Ground-state bootstrap of a soft mode with two components

On the whole of ℝ², with ħ = 1, H = ½(p_x² + p_y²) + V and
  V = −0.5(x² + y²) + (x² + y²)² − x²y² + 0.25(x² + y²)³ − x².
Bound the ground energy E₀ on both sides.

Bounds, including derived ones, are rounded outwards (lower ones down, upper ones up). Widths, growth factors and percentages come from the printed numbers, and keep two significant digits.

Expanded, V = 0.25x⁶ + 0.75x⁴y² + 0.75x²y⁴ + 0.25y⁶ + x⁴ + x²y² + y⁴ − 1.5x² − 0.5y². The ground state is invariant under y → −y and x → −x. The partial derivatives of V are
  V_x = 1.5x⁵ + 3x³y² + 1.5xy⁴ + 4x³ + 2xy² − 3x
  V_y = 1.5x⁴y + 3x²y³ + 1.5y⁵ + 2x²y + 4y³ − y
Stationarity, ⟨[H, O]⟩ = 0, gives
  O = xp_x: ⟨p_x²⟩ = 1.5⟨x⁶⟩ + 3⟨x⁴y²⟩ + 1.5⟨x²y⁴⟩ + 4⟨x⁴⟩ + 2⟨x²y²⟩ − 3⟨x²⟩
  O = yp_y: ⟨p_y²⟩ = 1.5⟨x⁴y²⟩ + 3⟨x²y⁴⟩ + 1.5⟨y⁶⟩ + 2⟨x²y²⟩ + 4⟨y⁴⟩ − ⟨y²⟩
So E₀ = ⟨ε⟩, with ε = x⁶ + 3x⁴y² + 3x²y⁴ + y⁶ + 3x⁴ + 3x²y² + 3y⁴ − 3x² − y².

Every state has ⟨O†O⟩ ≥ 0, and the ground state also has ⟨O†[H, O]⟩ ≥ 0, as O cannot lower its energy. For O = ∂_x + W, with a polynomial W, these are ⟨P⟩ ≥ 0 and ⟨N⟩ ≥ 0, where
  P = xV_x + W² − W_x, N = ½V_xx − 2WV_x + 0.5|∇W|², and likewise in the other variables.

From below:
  O = ∂_x + 0.8x + 0.7x³ + 0.2xy²: P₁ = 1.99x⁶ + 3.28x⁴y² + 1.54x²y⁴ + 5.12x⁴ + 2.32x²y² − 4.46x² − 0.2y² − 0.8
  O = ∂_y + 1.3y + 0.7x²y + 0.7y³: P₂ = 1.99x⁴y² + 3.98x²y⁴ + 1.99y⁶ + 3.82x²y² + 5.82y⁴ − 0.7x² − 1.41y² − 1.3
  ε − 0.5P₁ − 0.5P₂ = 0.005x⁶ + 0.365x⁴y² + 0.24x²y⁴ + 0.005y⁶ + 0.44x⁴ − 0.07x²y² + 0.09y⁴ − 0.42x² − 0.195y² + 1.05
This equals 0.91 + Σ vᵀGv, where the positive pivots of G's Gaussian elimination show that it is a sum of squares:
  v = (y², x², 1), G = [0.10754, 0.192, −0.1172; 0.192, 0.44938, −0.2413; −0.1172, −0.2413, 0.14], pivots ≈ 0.11, 0.11, 0.0026
  v = (xy², x³, x), G = [0.1998, 0.006, −0.111; 0.006, 0.005, −0.00469; −0.111, −0.00469, 0.0626], pivots ≈ 0.20, 0.0048, 5.5×10⁻⁴
  v = (y³, x²y, y), G = [0.005, 0.0201, −0.00877; 0.0201, 0.353, −0.116; −0.00877, −0.116, 0.0394], pivots ≈ 0.0050, 0.27, 6.5×10⁻⁵
Hence E₀ ≥ 0.91.

From above:
  O = ∂_x + 3.6x: N₃ = −10.8x⁶ − 21.6x⁴y² − 10.8x²y⁴ − 25.05x⁴ − 9.9x²y² + 0.75y⁴ + 27.6x² + y² + 4.98
  O = ∂_y + 3.1y: N₄ = −9.3x⁴y² − 18.6x²y⁴ − 9.3y⁶ + 0.75x⁴ − 7.9x²y² − 21.05y⁴ + x² + 12.2y² + 4.305
  −ε − 0.11N₃ − 0.16N₄ = 0.188x⁶ + 0.864x⁴y² + 1.164x²y⁴ + 0.488y⁶ − 0.3645x⁴ − 0.647x²y² + 0.2855y⁴ − 0.196x² − 1.062y² − 1.2366
This equals −1.75 + Σ vᵀGv:
  v = (y², x², 1), G = [0.6935, 0.3875, −0.57765; 0.3875, 0.2295, −0.3355; −0.57765, −0.3355, 0.5134], pivots ≈ 0.69, 0.013, 0.020
  v = (xy², x³, x), G = [1.164, 0.432, −0.711; 0.432, 0.188, −0.297; −0.711, −0.297, 0.475], pivots ≈ 1.2, 0.028, 0.0011
  v = (y³, y), G = [0.488, −0.204; −0.204, 0.0933], pivots ≈ 0.49, 0.0080
Hence E₀ ≤ 1.75.

Give weight 1 to x and y and weight 3 to each momentum. Both conditions, for all O up to a total weight, and stationarity, for products of two such O, form a semidefinite program in the moments. Its least and greatest ⟨H⟩ bound E₀, and its duals are checked exactly. The width between the bounds is relative to the zero-point energy, E₀ − min V ≈ 1.52.

constraints | free moments | lower | upper | width | seconds
⟨V⟩ with position moments only | 9 | −0.4862 | none | — | 0.02
weight 3, without ⟨O†[H, O]⟩ ≥ 0 | 9 | 0.92 | none | — | 0.03
weight 3 (12 operators) | 12 | 0.92 | 1.56 | 0.42 | 0.07
weight 4 (21 operators) | 21 | 1.0257 | 1.050 | 0.016 | 0.1
weight 5 (33 operators) | 31 | 1.02907 | 1.03028 | 8.0×10⁻⁴ | 0.2
weight 6 (51 operators) | 42 | 1.0292833 | 1.029324 | 2.7×10⁻⁵ | 0.4
weight 7 (75 operators) | 57 | 1.02928503 | 1.02928504 | 6.6×10⁻⁹ | 1

Trial states give E₀ ≤ 1.042 (Hartree product) and E₀ ≤ 1.02928504 (44 oscillator states a variable). The bootstrap's upper bound passes the first at weight 5.

With constraints left out at weight 5, each bound's distance from the opposite end of the best interval, [1.02928503, 1.02928504], grows by the factor in brackets:

restriction | lower | upper
momenta appear in no product | 1.0255 (×18) | 1.44 (×410)
no O above weight 3 mixes variables | 1.0220 (×34) | 1.18 (×150)
⟨O†O⟩ only without momenta | 0.44 (×2700) | 1.21 (×180)
⟨O†[H, O]⟩ ≥ 0 only to weight 4, stationarity kept | 1.0279 (×6.4) | 1.0312 (×1.9)
no O of weight 5 acts on y | 1.0279 (×6.4) | 1.0350 (×5.7)

The same constraints bound other means. The further columns are uncertified.

mean of | certified at weight 5 | a loose optimum at weight 3, without ⟨O†[H, O]⟩ ≥ 0 | Hartree product state
x² | [0.3152, 0.3179] | 0.4214 | 0.31
y² | [0.2507, 0.2518] | 0.28 | 0.25
x²y² | [0.07117, 0.07188] | 0.12 | 0.077
x⁴ | [0.25152, 0.25235] | 0.1775 | 0.24
p_x² | [0.8627, 0.8649] | 0.89 | 0.87

The loose optimum has ⟨x⁴⟩/⟨x²⟩² = 1.00, as if |x| took a single value, while the true ratio is in [2.488, 2.540]. The variance of x is at least 0.315, so the dipole sum rule makes its polarizability at least 4 × 0.315² ≥ 0.396. A Gaussian with variances 0.28 and 0.23 gives E₀ ≤ 1.1151, above the best upper bound by 5.6% of the zero-point energy.